Density-matrix bounds for the nitrosonium ion (NO⁺) as the orbital space grows

The bond length is set to 1.06 Å. H(M) is the Coulomb Hamiltonian of 10 electrons in the 5 highest filled orbitals of restricted Hartree–Fock/cc-pVDZ and the first M − 5 of their MP2 natural virtual orbitals, with 2 inner orbitals (2 a₁) kept full. This finite model is defined by its integrals in double precision, and its lower bounds say nothing about the continuum.

Orbitals (C2v labels; main atomic weights; outer means beyond the valence shells):
1 (a₁): σ; O 2s 46%, N 2s 24%
2 (a₁): mixed σ; O 2p 42%, O 2s 33%
3 (b₁), 4 (b₂): π; O 2p 63%, N 2p 35%
5 (a₁): nonbonding σ; N 2p 41%, N 2s 36%
6 (b₁), 7 (b₂): π*; N 2p 62%, O 2p 34%
8 (a₁): σ*; N 2p 31%, O 2p 22%, N 2s 17%, non-valence 14%
9 (a₁): outer σ
10 (a₁): outer N sσ

E(M) is its lowest singlet eigenvalue, in millihartree (mEh) from the Hartree–Fock determinant Φ, at −128.9276 hartree. How tight are the lower bounds at M = 7, 8, 9 and 10, and does a bound for one space hold in the next?

Energy bounds are rounded outwards (lower ones down, upper ones up), and the tabulated MP2, CCSD and CCSD(T) energies towards E. The gaps and percentages that follow come from the printed numbers.

⟨H⟩ is linear in the one- and two-electron density matrices (the moments), so its minimum under conditions that every state obeys is a lower bound, here certified in interval arithmetic. The minimizing moments are called the optimum. With annihilators a, occupations n = a†a and their total N, ⟨B†B⟩ ≥ 0 for any linear combination B of monomials aa (D), a†a† (Q) or a†a (G). For aaa (T1) or a†aa (T2), the three-electron terms cancel in ⟨B†B + BB†⟩ ≥ 0. The moments are spin-invariant, and obey the sum rules ⟨X(N − 10)⟩ = ⟨XS_z⟩ = 0 for X = 1 or a†a.

The MP2 occupations of orbitals 6 to 10 are 0.067, 0.067, 0.027, 0.0095, 0.0058. Full CI gives the trial states Ψ, which are numerically exact.
M | determinants | totally symmetric singlet functions | distinct moments | E ≤
7 | C(7,5)² = 441 | 60 | 209 | −115.815
8 | C(8,5)² = 3,136 | 328 | 352 | −171.031
9 | C(9,5)² = 15,876 | 1,436 | 570 | −188.296
10 | C(10,5)² = 63,504 | 5,180 | 890 | −201.743

Lower bounds, each with its gap over the correlation energy −E(M) and its seconds:
M | DQ | DQG | DQG+T1 | DQG+T1+T2
7 | −396 (242%, 0.05) | −121.51 (4.9%, 0.1) | −120.01 (3.6%, 0.2) | −116.942 (0.97%, 1.0)
8 | −982 (474%, 0.07) | −182.28 (6.6%, 0.3) | −179.01 (4.7%, 0.3) | −172.092 (0.62%, 2.5)
9 | −1344 (614%, 0.2) | −207.44 (10%, 0.3) | −198.75 (5.6%, 0.7) | −189.427 (0.60%, 6.6)
10 | −2183 (982%, 0.5) | −224.1 (11%, 0.6) | −214.11 (6.1%, 1.5) | −202.980 (0.61%, 16)

At M = 7 (moments are uncertified), the DQG optimum violates T1, for example on orbitals 2 [mixed σ], 3 [π], 5 [nonbonding σ] and 6 [π*]. Take B₁ = a₅↓a₅↑a₃↑, B₂ = a₃↑a₂↓a₂↑ and B₃ = a₆↓a₆↑a₃↑ (braces are anticommutators).
rounded mean of | Ψ | DQG
{B₁†, B₁} = n₃↑n₅↑n₅↓ + (1−n₃↑)(1−n₅↑)(1−n₅↓) = 1 − n₃↑ − n₅↑ − n₅↓ + n₃↑n₅↑ + n₃↑n₅↓ + n₅↑n₅↓ | 0.9667 | 0.9657
{B₂†, B₂} = n₂↑n₂↓n₃↑ + (1−n₂↑)(1−n₂↓)(1−n₃↑) | 0.9655 | 0.9631
{B₃†, B₃} = n₃↑n₆↑n₆↓ + (1−n₃↑)(1−n₆↑)(1−n₆↓) | 0.0040 | 0.0030
{B₁†, B₂} = [n₃↑ + (1−n₃↑)]a†₅↑a†₅↓a₂↓a₂↑ = a†₅↑a†₅↓a₂↓a₂↑ | 0.0026 | 0.0037
{B₁†, B₃} = [n₃↑ + (1−n₃↑)]a†₅↑a†₅↓a₆↓a₆↑ = a†₅↑a†₅↓a₆↓a₆↑ | −0.0313 | −0.0391
{B₂†, B₃} = [n₃↑ + (1−n₃↑)]a†₂↑a†₂↓a₆↓a₆↑ = a†₂↑a†₂↓a₆↓a₆↑ | −0.0411 | −0.0454
For B = B₁ + B₂ + 19B₃, the last column gives ⟨B†B + BB†⟩ = 0.9657 + 0.9631 + 361×0.0030 + 2×0.0037 − 38×0.0391 − 38×0.0454 = −0.1918, against 0.6302 in Ψ. Alone, this 3×3 block gains next to nothing.

At M = 7, the DQG optimum violates T2, for example on orbitals 4 [π] and 6, 7 [π*]. Take B₁ = a†₆↓a₇↑a₄↓ and B₂ = a†₆↑a₇↑a₄↑.
rounded mean of | Ψ | DQG
{B₁†, B₁} = n₄↓(1−n₆↓)n₇↑ + (1−n₄↓)n₆↓(1−n₇↑) = n₆↓ − n₄↓n₆↓ + n₄↓n₇↑ − n₆↓n₇↑ | 0.0117 | 0.0047
{B₂†, B₂} = n₄↑(1−n₆↑)n₇↑ + (1−n₄↑)n₆↑(1−n₇↑) | 0.0051 | 0.0017
{B₁†, B₂} = −[n₇↑ + (1−n₇↑)]a†₄↓a†₆↑a₆↓a₄↑ = −a†₄↓a†₆↑a₆↓a₄↑ | −0.0032 | −0.0056
In the last column the cross term's size exceeds the Cauchy–Schwarz limit √(0.0047×0.0017) = 0.0028. For B = B₁ + B₂, ⟨B†B + BB†⟩ = 0.0047 + 0.0017 − 2×0.0056 = −0.0048, against 0.0104 in Ψ. Alone, this 2×2 block gives E ≥ −121.40, closing 1.9% of the gap.

At M = 8, the DQG optimum violates T2, for example on orbitals 3, 4 [π] and 7 [π*]. Take B₁ = a†₃↓a₇↓a₄↑ and B₂ = a†₃↑a₇↑a₄↑.
rounded mean of | Ψ | DQG
{B₁†, B₁} = (1−n₃↓)n₄↑n₇↓ + n₃↓(1−n₄↑)(1−n₇↓) = n₃↓ − n₃↓n₄↑ − n₃↓n₇↓ + n₄↑n₇↓ | 0.0096 | 0.0059
{B₂†, B₂} = (1−n₃↑)n₄↑n₇↑ + n₃↑(1−n₄↑)(1−n₇↑) | 0.0022 | 0.0033
{B₁†, B₂} = −[n₄↑ + (1−n₄↑)]a†₃↑a†₇↓a₇↑a₃↓ = −a†₃↑a†₇↓a₇↑a₃↓ | −0.0027 | −0.0052
In the last column the cross term's size exceeds the Cauchy–Schwarz limit √(0.0059×0.0033) = 0.0044. For B = B₁ + B₂, ⟨B†B + BB†⟩ = 0.0059 + 0.0033 − 2×0.0052 = −0.0012, against 0.0064 in Ψ. Alone, this 2×2 block gains next to nothing.

At M = 9, the DQG optimum violates T1, for example on orbitals 2 [mixed σ], 5 [nonbonding σ] and 9 [outer σ]. For B = a₉↑a₅↑a₂↑, {B†, B} = n₂↑n₅↑n₉↑ + (1−n₂↑)(1−n₅↑)(1−n₉↑) = 1 − n₂↑ − n₅↑ − n₉↑ + n₂↑n₅↑ + n₂↑n₉↑ + n₅↑n₉↑ has the mean 0.0005 in Ψ, but −0.0012 in that optimum. Alone, this inequality gives E ≥ −207.32, closing 0.6% of the gap.

The best bounds enclose the fall in E at each step. The last two columns name the first trial state that lies below the smaller space's lower bound.
step | at least | at most | undercuts DQG | undercuts DQ
7 → 8 | −116.942 − (−171.031) = 54.089 | −115.815 − (−172.092) = 56.277 | M = 8 | none here
8 → 9 | −172.092 − (−188.296) = 16.204 | −171.031 − (−189.427) = 18.396 | M = 9 | none here
9 → 10 | −189.427 − (−201.743) = 12.316 | −188.296 − (−202.980) = 14.684 | none here | none here
So a bound does not carry over: the best one for M = 7, 8 or 9 is provably false in the next space.

Floating-point approximations, and the side of E(M) on which the bounds put them:
M | MP2 | CCSD | CCSD(T)
7 | −101.6 above | −112.8 above | −114.72 above
8 | −173.3 below | −166.7 above | −169.24 above
9 | −196.6 below | −183.6 above | −186.30 above
10 | −210.6 below | −196.9 above | −199.6 above
With all 21 virtual orbitals, MP2 gives −336.0.